Bounds on the magnetization curve of the spin-1/2 Heisenberg antiferromagnet on the square-octagon lattice with centred octagons, J = (1, 1, 1)

Spins 1/2 sit on the infinite square-octagon lattice with centred octagons. Its 2D cell has five sites (A, B1 to B4), and B4(1,0) is B4 shifted by (1,0) cells. Each cell's 14 bonds form three symmetry classes:
class 1, J₁ = 1: B1–B2, B1–B4(1,0), B2–B3(0,1), B3–B4(1,−1) (making squares)
class 2, J₂ = 1: B1–B3, B2–B4 (making dimers)
class 3, J₃ = 1: A–B1, A–B1(−1,0), A–B2, A–B2(0,−1), A–B3, A–B3(−1,0), A–B4, A–B4(0,−1) (spokes, making a connected net)
H = Σ J Sᵢ·Sⱼ − h Σ Sᶻᵢ counts each bond once, with ħ = 1. Bound the ground-state energy per site e at every h ≥ 0, and the field h* at which all spins become polarized.

Decimal bounds and ranges are rounded outwards (lower ends down, upper ends up). Gaps come from the rounded bounds.

Let c₁, c₂, c₃ be the mean of ⟨S·S⟩ over each class, and m that of ⟨Sᶻ⟩, which by site letter is m = (1/5)m(A) + (4/5)m(B). Then e = (4/5)c₁ + (2/5)c₂ + (8/5)c₃ − hm. A piece with total spin T has Tᶻ ≤ T, so any rising line under its levels, plotted against T, is an operator inequality in Tᶻ. Averaged over the piece's symmetry copies, it holds for these means in any state. S₁, S₂, … are a piece's spins as listed, and a sum of spins shares its letter with its quantum number.

The bond B1–B2 has levels −3/4, 1/4 at T = 0, 1, so c₁ ≥ max[−3/4, 2m(B) − 3/4].
The bond B1–B3 likewise gives c₂ ≥ max[−3/4, 2m(B) − 3/4].
The bond A–B1 likewise gives c₃ ≥ max[−3/4, m(A) + m(B) − 3/4].
(a) On the triangle {A, B1, B3}, T = S₁+S₂+S₃ gives S₁·S₂ + S₁·S₃ + S₂·S₃ = (1/2)T(T+1) − 9/8. Its lowest level for each T is −3/4, 3/4 at T = 1/2, 3/2, and Tᶻ averages to m(A) + 2m(B). So
  c₂ + 2c₃ ≥ max[−3/4, (3/2)m(A) + 3m(B) − 3/2].
(b) On the bow tie {A, B1, B2, B3, B2(0,−1)}, K = S₂+S₃, L = S₄+S₅, M = K+L and T = S₁+M give S₁·M + S₄·S₅ + S₂·S₃ = (1/2)T(T+1) − (1/2)M(M+1) + (1/2)L(L+1) + (1/2)K(K+1) − 15/8. Its lowest level for each T is −3/2, −1, 3/2 at T = 1/2, 3/2, 5/2, and Tᶻ averages to m(A) + 4m(B). So
  2c₁ + 4c₃ ≥ max[−3/2, (1/2)m(A) + 2m(B) − 7/4, (5/2)m(A) + 10m(B) − 19/4].
(c) On the 5-site piece {B1, B4(1,0), A, B2, B3}, K = S₄+S₅, L = S₃+K, M = S₂+L and T = S₁+M give 3S₁·M + S₃·K = (3/2)T(T+1) − (3/2)M(M+1) + (1/2)L(L+1) − (1/2)K(K+1) − 3/2. Its lowest level for each T is −4, −4, 7/2 at T = 1/2, 3/2, 5/2, and Tᶻ averages to m(A) + 4m(B). So
  6c₁ + 3c₂ + 5c₃ ≥ max[−4, (15/2)m(A) + 30m(B) − 61/4].

Minimizing e under these, with c₁ ≤ 1/4, c₂ ≤ 1/4, c₃ ≤ 1/4, |m(A)| ≤ 1/2 and |m(B)| ≤ 1/2, gives a broken line:
h | optimal c₁, c₂, c₃ | optimal m(A), m(B) | e ≥
0 to 7/13 | −17/52, −17/52, −11/52 | 1/2, 0 | −19/26 − (1/10)h
7/13 to 77/47 | −41/128, −13/32, −11/64 | 5/32, 11/64 | −111/160 − (27/160)h
77/47 to 8/3 | −43/116, −43/116, −77/580 | 57/290, 11/58 | −953/1450 − (277/1450)h
8/3 to 16/3 | 1/12, 1/12, −7/24 | −1/6, 5/12 | −11/30 − (3/10)h
above 16/3 | 1/4, 1/4, 1/4 | 1/2, 1/2 | 7/10 − (1/2)h
As e is concave in h, and its slope is at least −1/2, only the corners need proof, each by a positive combination of the inequalities:
  h = 0: e = (14/65)(c₂ + 2c₃) + (28/65)(c₁ + 2c₃) + (4/65)(6c₁ + 3c₂ + 5c₃) ≥ −21/130 − 21/65 − 16/65 = −19/26
  h = 7/13: e = (14/65)(c₂ + 2c₃) + (7/65)(4c₁ + 8c₃ − m(A) − 4m(B)) + (4/65)(6c₁ + 3c₂ + 5c₃) ≥ −21/130 − 49/130 − 16/65 = −51/65
  h = 77/47: e = (42/235)(c₂ − 2m(B)) + (14/235)(2c₂ + 4c₃ − 3m(A) − 6m(B)) + (7/47)(4c₁ + 8c₃ − m(A) − 4m(B)) + (8/235)(6c₁ + 3c₂ + 5c₃) ≥ −63/470 − 42/235 − 49/94 − 32/235 = −228/235
  h = 8/3: e = (4/15)(c₁ − 2m(B)) + (2/15)(c₂ − 2m(B)) + (2/15)(2c₂ + 4c₃ − 3m(A) − 6m(B)) + (2/15)(4c₁ + 8c₃ − m(A) − 4m(B)) ≥ −1/5 − 1/10 − 2/5 − 7/15 = −7/6
  h = 16/3: e = (4/15)(c₁ − 2m(B)) + (2/15)(c₂ − 2m(B)) + (2/15)(2c₂ + 4c₃ − 3m(A) − 6m(B)) + (2/15)(4c₁ + 8c₃ − 5m(A) − 20m(B)) ≥ −1/5 − 1/10 − 2/5 − 19/15 = −59/30

Trial states give upper bounds. In the cone state the spins have azimuth 0° at A, 0° at B1, 180° at B2, 180° at B3, 0° at B4, advancing by 180° and 180° per cell along the axes, and one polar angle θ. So e ≤ −(3/10) sin²θ + (7/10) cos²θ − (1/2)h cos θ, which is least at cos θ = (1/4)h, up to 1.
State 1 has each class-1 square at its lowest level with T = Tᶻ = 0, and the other spins up: c₁ = −1/2, c₂ = 0, c₃ = 0 and m = 1/10, so e ≤ −2/5 − (1/10)h.
State 2 has A down and the rest up: c₁ = 1/4, c₂ = 1/4, c₃ = −1/4 and m = 3/10, so e ≤ −1/10 − (3/10)h.
State 3 has all spins up: c₁ = 1/4, c₂ = 1/4, c₃ = 1/4 and m = 1/2, so e ≤ 7/10 − (1/2)h.

The pieces are added one at a time below. Gaps are relative to 0.400, the size of the trial energy at h = 0. The last column is what the inequalities allow once e is at most the trial energy, before that is rounded.
h | e ≥ from bonds | with (a) | with (b) | with (c) | e ≤ | gap | m over its saturated value
0 | −2.100 | −1.300 | −0.900 | −0.731 | −0.400 (state 1) | 83% | ≤ 0.58
1 | −2.100 | −1.350 | −1.000 | −0.863 | −0.500 (state 1) | 91% | ≤ 0.68
2 | −2.100 | −1.400 | −1.100 | −1.040 | −0.700 (state 2) | 85% | ≤ 0.76
3 | −2.100 | −1.500 | −1.267 | −1.267 | −1.000 (state 2) | 67% | 0.17 to 0.83
4 | −2.100 | −1.700 | −1.567 | −1.567 | −1.300 (state 3) | 67% | 0.29 to 1.00
5 | −2.400 | −2.000 | −1.867 | −1.867 | −1.800 (state 3) | 17% | 0.54 to 1.00

Above h = 16/3 the lower bound equals the polarized state's energy, so h* ≤ 16/3. The cone is lower than that state up to h = 4. Small tilts εu, with u = 4, −1, −1, −1, −1 on A, B1, B2, B3, B4, do better. As Σ(uᵢ − uⱼ)² is 0, 0 and 200 by class, they change a cell's energy by ε²/2 times hΣSᵢuᵢ² − ΣJSᵢSⱼ(uᵢ − uⱼ)² = 10h − 50, which is negative for h < 5. So 5.000 ≤ h* ≤ 5.334.